A ground-state mean from energy bounds: the transverse-field Ising model on an infinite chain of linked squares

Each site has a spin ½ with Pauli matrices X, Y, Z, and a string is a product of these. H is the sum of h over all shifts of the site numbers by multiples of 4. Its ground-state energy is e₀ for each copy of h. Enclose ⟨O⟩ in any ground state that those shifts leave unchanged, for
  (a) h = Z₁Z₂ − 3Z₁Z₃ + Z₂Z₄ − Z₃Z₄ − 3Z₄Z₅ − X₁ − X₂ − 4X₃ − X₄
    O = X₁ + X₂ + X₃ + X₄
  (b) h = Z₁Z₂ + Z₁Z₃ + Z₂Z₄ + Z₃Z₄ + Z₄Z₅ − 5X₁ − X₂ − X₃ − 5X₄
    O = −Z₁Z₂ − Z₁Z₃ − Z₂Z₄ − Z₃Z₄ − Z₄Z₅
  (c) h = −Z₁Z₂ − Z₁Z₃ − Z₂Z₄ − Z₃Z₄ − Z₄Z₅ − 5X₁ − 5X₂ − 5X₃ − 5X₄
    O = Z₁Z₂ + Z₁Z₃ + Z₂Z₄ + Z₃Z₄ + Z₄Z₅

Bounds are rounded outwards (lower ones down, upper ones up). Percentages come from the rounded numbers as printed.

(a) For an upper bound, take these blocks side by side (unnormalized, with Z = 1 on ↑), repeated every four sites:
  |↑⟩ + 4|↓⟩ on site 2, with ⟨X₂⟩ = 8/17, ⟨Z₂⟩ = −15/17
  5|↑⟩ + 2|↓⟩ on site 3, with ⟨X₃⟩ = 20/29, ⟨Z₃⟩ = 21/29
  7|↑↑⟩ + |↑↓⟩ + |↓↑⟩ on sites 4 and 5, with ⟨X₄⟩ = ⟨X₅⟩ = 14/51, ⟨Z₄⟩ = ⟨Z₅⟩ = 49/51, ⟨Z₄Z₅⟩ = 47/51
A term's mean is the product of its parts' means in the blocks. This gives ⟨h⟩ = (49/51)·(−15/17) − 3·(49/51)·(21/29) + (−15/17)·(49/51) − (21/29)·(49/51) − 3·(47/51) − 14/51 − 8/17 − 4·(20/29) − 14/51 ≤ −11.0213.

From here on, consider only states that H's shifts leave unchanged, so that a string and its shifts have the same mean. If K = h + λO has ⟨K⟩ ≥ L in every such state, then in a ground state λ⟨O⟩ is at least L minus the trial energy.

For λ = 1, K = Z₁Z₂ − 3Z₁Z₃ + Z₂Z₄ − Z₃Z₄ − 3Z₄Z₅ − 3X₃. On any set of mutually anticommuting strings P, Σ⟨P⟩² ≤ 1, because the operator Σ⟨P⟩P has the mean Σ⟨P⟩² and squares to that same number. These inequalities can be added with weights. The weighted sets
  3 × {Z₁Z₂}
  11 × {Z₁Z₃, X₃}
  3 × {Z₂Z₄}
  4 × {Z₃Z₄, X₃}
  9 × {Z₄Z₅}
add up to 3⟨Z₁Z₂⟩² + 11⟨Z₁Z₃⟩² + 3⟨Z₂Z₄⟩² + 4⟨Z₃Z₄⟩² + 9⟨Z₄Z₅⟩² + 15⟨X₃⟩² ≤ 30. By Cauchy–Schwarz, with each squared coupling divided by its coefficient in that sum,
  ⟨K⟩² ≤ 30·(1/3 + 9/11 + 1/3 + 1/4 + 9/9 + 9/15) = 2201/22,
so ⟨O⟩ ≥ (−√(2201/22) + 11.0213) ≥ 1.019.

For λ = −1, K = Z₁Z₂ − 3Z₁Z₃ + Z₂Z₄ − Z₃Z₄ − 3Z₄Z₅ − 2X₁ − 2X₂ − 5X₃ − 2X₄. The weighted sets
  1 × {Z₁Z₂, X₁}
  2 × {Z₁Z₂, X₂}
  9 × {Z₁Z₃, X₃}
  3 × {Z₂Z₄, X₂}
  3 × {Z₃Z₄, X₃}
  5 × {Z₄Z₅, X₄}
  4 × {Z₄Z₅, X₅}
add up to 3⟨Z₁Z₂⟩² + 9⟨Z₁Z₃⟩² + 3⟨Z₂Z₄⟩² + 3⟨Z₃Z₄⟩² + 9⟨Z₄Z₅⟩² + 5⟨X₁⟩² + 5⟨X₂⟩² + 12⟨X₃⟩² + 5⟨X₄⟩² ≤ 27. By Cauchy–Schwarz,
  ⟨K⟩² ≤ 27·(1/3 + 9/9 + 1/3 + 1/3 + 9/9 + 4/5 + 4/5 + 25/12 + 4/5) = 4041/20,
so ⟨O⟩ ≤ (√(4041/20) − 11.0213) ≤ 3.194.

Hence 1.019 ≤ ⟨O⟩ ≤ 3.194, which is 27% of [−4, 4]. Numerically (uncertified, on a ring of 12 sites) ⟨O⟩ ≈ 1.595.

(b) For an upper bound, take these blocks side by side, repeated every four sites:
  5|↑↑⟩ + 6|↑↓⟩ + 6|↓↑⟩ + 5|↓↓⟩ on sites 1 and 3, with ⟨X₁⟩ = ⟨X₃⟩ = 60/61, ⟨Z₁⟩ = ⟨Z₃⟩ = 0, ⟨Z₁Z₃⟩ = −11/61
  5|↑↑⟩ + 6|↑↓⟩ + 6|↓↑⟩ + 5|↓↓⟩ on sites 2 and 4, with ⟨X₂⟩ = ⟨X₄⟩ = 60/61, ⟨Z₂⟩ = ⟨Z₄⟩ = 0, ⟨Z₂Z₄⟩ = −11/61
This gives ⟨h⟩ = −11/61 − 11/61 − 5·(60/61) − 60/61 − 60/61 − 5·(60/61) = −742/61 ≤ −12.1639.

For λ = 1, K = −5X₁ − X₂ − X₃ − 5X₄. The weighted sets
  5 × {X₁}
  1 × {X₂}
  1 × {X₃}
  5 × {X₄}
add up to 5⟨X₁⟩² + ⟨X₂⟩² + ⟨X₃⟩² + 5⟨X₄⟩² ≤ 12. By Cauchy–Schwarz,
  ⟨K⟩² ≤ 12·(25/5 + 1 + 1 + 25/5) = 144,
so ⟨O⟩ ≥ (−√144 + 12.1639) ≥ 0.163.

For λ = −3/2, K = (5/2)Z₁Z₂ + (5/2)Z₁Z₃ + (5/2)Z₂Z₄ + (5/2)Z₃Z₄ + (5/2)Z₄Z₅ − 5X₁ − X₂ − X₃ − 5X₄. The weighted sets
  2 × {Z₁Z₂, X₁}
  2 × {Z₁Z₃, X₁}
  1 × {Z₂Z₄, X₂}
  1 × {Z₂Z₄, X₄}
  1 × {Z₃Z₄, X₃}
  1 × {Z₃Z₄, X₄}
  2 × {Z₄Z₅, X₄}
add up to 2⟨Z₁Z₂⟩² + 2⟨Z₁Z₃⟩² + 2⟨Z₂Z₄⟩² + 2⟨Z₃Z₄⟩² + 2⟨Z₄Z₅⟩² + 4⟨X₁⟩² + ⟨X₂⟩² + ⟨X₃⟩² + 4⟨X₄⟩² ≤ 10. By Cauchy–Schwarz,
  ⟨K⟩² ≤ 10·((25/4)/2 + (25/4)/2 + (25/4)/2 + (25/4)/2 + (25/4)/2 + 25/4 + 1 + 1 + 25/4) = 1205/4,
so ⟨O⟩ ≤ (√(1205/4) − 12.1639)/(3/2) ≤ 3.462.

Hence 0.163 ≤ ⟨O⟩ ≤ 3.462, which is 33% of [−5, 5]. Numerically ⟨O⟩ ≈ 0.899.

(c) For an upper bound, take the state with X₁ = X₂ = X₃ = X₄ = 1, repeated every four sites. Only products of the fixed strings have nonzero means, so ⟨Z₁Z₂⟩ = ⟨Z₁Z₃⟩ = ⟨Z₂Z₄⟩ = ⟨Z₃Z₄⟩ = ⟨Z₄Z₅⟩ = 0. This gives ⟨h⟩ = −5 − 5 − 5 − 5 = −20.

For λ = 1, K = −5X₁ − 5X₂ − 5X₃ − 5X₄. The weighted sets
  1 × {X₁}
  1 × {X₂}
  1 × {X₃}
  1 × {X₄}
add up to ⟨X₁⟩² + ⟨X₂⟩² + ⟨X₃⟩² + ⟨X₄⟩² ≤ 4. By Cauchy–Schwarz,
  ⟨K⟩² ≤ 4·(25 + 25 + 25 + 25) = 400,
so ⟨O⟩ ≥ (−√400 + 20) ≥ 0.000.

For λ = −1, K = −2Z₁Z₂ − 2Z₁Z₃ − 2Z₂Z₄ − 2Z₃Z₄ − 2Z₄Z₅ − 5X₁ − 5X₂ − 5X₃ − 5X₄. The weighted sets
  3 × {Z₁Z₂, X₁}
  1 × {Z₁Z₂, X₂}
  2 × {Z₁Z₃, X₁}
  2 × {Z₁Z₃, X₃}
  4 × {Z₂Z₄, X₂}
  3 × {Z₃Z₄, X₃}
  1 × {Z₃Z₄, X₄}
  4 × {Z₄Z₅, X₄}
add up to 4⟨Z₁Z₂⟩² + 4⟨Z₁Z₃⟩² + 4⟨Z₂Z₄⟩² + 4⟨Z₃Z₄⟩² + 4⟨Z₄Z₅⟩² + 5⟨X₁⟩² + 5⟨X₂⟩² + 5⟨X₃⟩² + 5⟨X₄⟩² ≤ 20. By Cauchy–Schwarz,
  ⟨K⟩² ≤ 20·(4/4 + 4/4 + 4/4 + 4/4 + 4/4 + 25/5 + 25/5 + 25/5 + 25/5) = 500,
so ⟨O⟩ ≤ (√500 − 20) ≤ 2.361.

Hence 0.000 ≤ ⟨O⟩ ≤ 2.361, which is 24% of [−5, 5]. Numerically ⟨O⟩ ≈ 0.516.